A one-dimensional cluster ABCD with contact forces

The real line holds one particle A of mass 1, one particle B of mass 3, one particle C of mass 1 and a fixed centre D. H = Σpᵢ²/2mᵢ + Σgᵢⱼδ(xᵢ − xⱼ) over six pairs (ħ = 1), where g(AB) = 1, g(AC) = −1, g(AD) = −1, g(BC) = −3, g(BD) = −2 and g(CD) = −1. Is ABCD stable, and where is the bottom E of its spectrum?

Decimal bounds, including those on the margin of stability, are rounded outwards (lower ones down, upper ones up). Percentages come from the printed bounds.

A pair of reduced mass μ has the cusp exp(−κ|x|), with κ = −μg: κ(AB) = −1 × 3/4 = −3/4, κ(AC) = 1 × 1/2 = 1/2, κ(AD) = 1 × 1 = 1, κ(BC) = 3 × 3/4 = 9/4, κ(BD) = 2 × 3 = 6 and κ(CD) = 1 × 1 = 1. So AC is bound at −½ × 1/2 × 1 = −1/4, AD is bound at −½ × 1 × 1 = −1/2, BC is bound at −½ × 9/4 × 3 = −27/8, BD is bound at −½ × 6 × 2 = −6 and CD is bound at −½ × 1 × 1 = −1/2.

Share each particle's kinetic energy equally among its attractive pairs (two for A, two for B, three for C), which then have reduced masses μ(AC) = 6/5, μ(AD) = 2, μ(BC) = 2, μ(BD) = 6 and μ(CD) = 3. Dropping the AB repulsion leaves E ≥ −Σμg²/2 = −241/10 = −24.1000.

Barta: E is at least the least Hψ/ψ of any positive ψ. The product ψ of the six cusps cancels every δ, and decays in each gap at the rate a = Σκ of the pairs spanning it. With vᵢ = −∂ᵢ ln ψ/mᵢ, the twelve orderings up to reflection have
ordering | a | v | Hψ/ψ = −Σ½mv² | probability, rounded to sum to 1
ABCD | 3/4, 39/4, 8 | −3/4, −3, 7/4, 0 | −245/16 | 0.0649
ABDC | 3/4, 39/4, 15/4 | −3/4, −3, 0, 15/4 | −333/16 | 0.1384
ACBD | 3/4, 7/2, 8 | −3/4, −11/4, −3/2, 0 | −119/16 | 0.1808
ACDB | 3/4, 7/2, 15/2 | −3/4, −11/4, 0, 5/2 | −215/16 | 0.1928
ADBC | 3/4, 27/4, 15/4 | −3/4, 0, 1, 15/4 | −141/16 | 0.2000
ADCB | 3/4, 27/4, 15/2 | −3/4, 0, −3/4, 5/2 | −159/16 | 0.1000
BACD | 15/2, 39/4, 8 | −5/2, −9/4, 7/4, 0 | −215/16 | 0.0065
BADC | 15/2, 39/4, 15/4 | −5/2, −9/4, 0, 15/4 | −303/16 | 0.0138
BCAD | 15/2, 27/4, 8 | −5/2, 3/4, −5/4, 0 | −167/16 | 0.0094
BDAC | 15/2, 7/2, 15/4 | −5/2, 0, −1/4, 15/4 | −263/16 | 0.0386
CABD | 15/4, 7/2, 8 | −15/4, 1/4, −3/2, 0 | −167/16 | 0.0361
CBAD | 15/4, 27/4, 8 | −15/4, −1, −5/4, 0 | −149/16 | 0.0187
The least value, in ABDC, proves E ≥ −333/16 = −20.8125. The probabilities go as 1/Πa, and averaging with their unrounded values gives E ≤ −12.1987.

The v need not be a gradient. Squaring ∂ᵢ + mᵢvᵢ proves E ≥ −max Σ½mv² whenever the separation speeds of two neighbours, before and after their exchange, add up to at least −2g: −2 for AB, 2 for AC, 2 for AD, 6 for BC, 4 for BD and 2 for CD. The centre D keeps v = 0. The optimum rounds to this, with v reversed and negated in mirror images.
ordering | v | Σ½mv²
ABCD | −0.78, −2.84, 0.86, 0 | 12.7724
ABDC | −0.64, −2.37, 0, 2.86 | 12.71995
ACBD | −1.45, −3.93, −1.63, 0 | 12.75905
ACDB | −1.14, −2.71, 0, 2.37 | 12.7472
ADBC | −0.94, 0, 1.63, 4.09 | 12.7912
ADCB | −0.95, 0, −0.71, 2.83 | 12.71665
BACD | −2.5, −2.44, 0.93, 0 | 12.78425
BADC | −1.98, −2.25, 0, 2.93 | 12.7043
BCAD | −2.84, 0.32, −1.05, 0 | 12.70085
BDAC | −2.19, 0, −0.25, 3.32 | 12.7366
CABD | −3.92, 0.56, −1.81, 0 | 12.75415
CBAD | −4.27, −1.43, −1.06, 0 | 12.7456
In ABDC, for instance, AB has −1.73 − 0.27 = −2 with BADC, BD has 2.37 + 1.63 = 4 with ADBC and DC has 2.86 − 0.86 = 2 with ABCD. Hence E ≥ −12.7912.

For an upper bound, let the rate in a gap depend freely on the two groups that it separates: a = 0.93 for A–BCD, 7.7 for B–ACD, 3.6 for C–ABD, 8.6 for D–ABC, 9.1 for AB–CD, 3.9 for AC–BD and 7.6 for AD–BC.
ordering | probability | v | Σ½mv² | contacts Σga
ABCD | 0.0682 | −0.93, −817/300, 0.5, 0 | 11.68 | 0.93 − 27.3 − 8.6 = −34.97
ABDC | 0.1629 | −0.93, −817/300, 0, 3.6 | 18.04 | 0.93 − 18.2 − 3.6 = −20.87
ACBD | 0.1591 | −0.93, −2.97, −47/30, 0 | 8.525 | −0.93 − 11.7 − 17.2 = −29.83
ACDB | 0.1777 | −0.93, −2.97, 0, 77/30 | 14.72 | −0.93 − 3.9 − 15.4 = −20.23
ADBC | 0.1950 | −0.93, 0, 4/3, 3.6 | 9.579 | −0.93 − 15.2 − 10.8 = −26.93
ADCB | 0.0912 | −0.93, 0, −0.1, 77/30 | 10.32 | −0.93 − 7.6 − 23.1 = −31.63
BACD | 0.0082 | −77/30, −1.4, 0.5, 0 | 10.99 | 7.7 − 9.1 − 8.6 = −10
BADC | 0.0197 | −77/30, −1.4, 0, 3.6 | 17.34 | 7.7 − 9.1 − 3.6 = −5
BCAD | 0.0099 | −77/30, 0.1, −1, 0 | 10.39 | −23.1 − 7.6 − 8.6 = −39.3
BDAC | 0.0459 | −77/30, 0, 0.3, 3.6 | 16.41 | −15.4 − 3.9 − 3.6 = −22.9
CABD | 0.0411 | −3.6, −0.3, −47/30, 0 | 10.21 | −3.6 + 3.9 − 17.2 = −16.9
CBAD | 0.0211 | −3.6, −4/3, −1, 0 | 9.647 | −10.8 + 7.6 − 8.6 = −11.8
The unrounded entries give E ≤ −12.3978, and sums of 3, 8 and 24 such functions give −12.4397, −12.5141 and −12.5514 (1.3 s).

Against E ≤ −12.5514, relative gaps are 92% for shared kinetic energy, 66% for Barta and 1.6% for the unrounded v, whose bound is −12.7486 (30 ms). Dropping the AB repulsion lowers that to −13.716. Uncertified, the optimum's multipliers (and the trial state) give probability 0.179 (0.190) to ADBC, 0.207 (0.184) to ABDC and 0.175 (0.177) to ACDB, the trial state's three likeliest orderings, while ⟨δ⟩ is 0.68 (0.70) for AB, 0.89 (0.78) for AC, 0.87 (0.87) for AD, 2.92 (2.86) for BC, 6.49 (6.44) for BD and 2.66 (2.68) for CD.

The same bound on the fragments gives thresholds of at least −12.2113 for A + BCD, −25/4 for AC + BD, at least −6.0115 for C + ABD, −31/8 for AD + BC, at least −3.4464 for D + ABC, at least −1.6900 for B + ACD and −1/2 for AB + CD. So ABCD is stable, by at least 0.3401, or about 2.7% of |E|.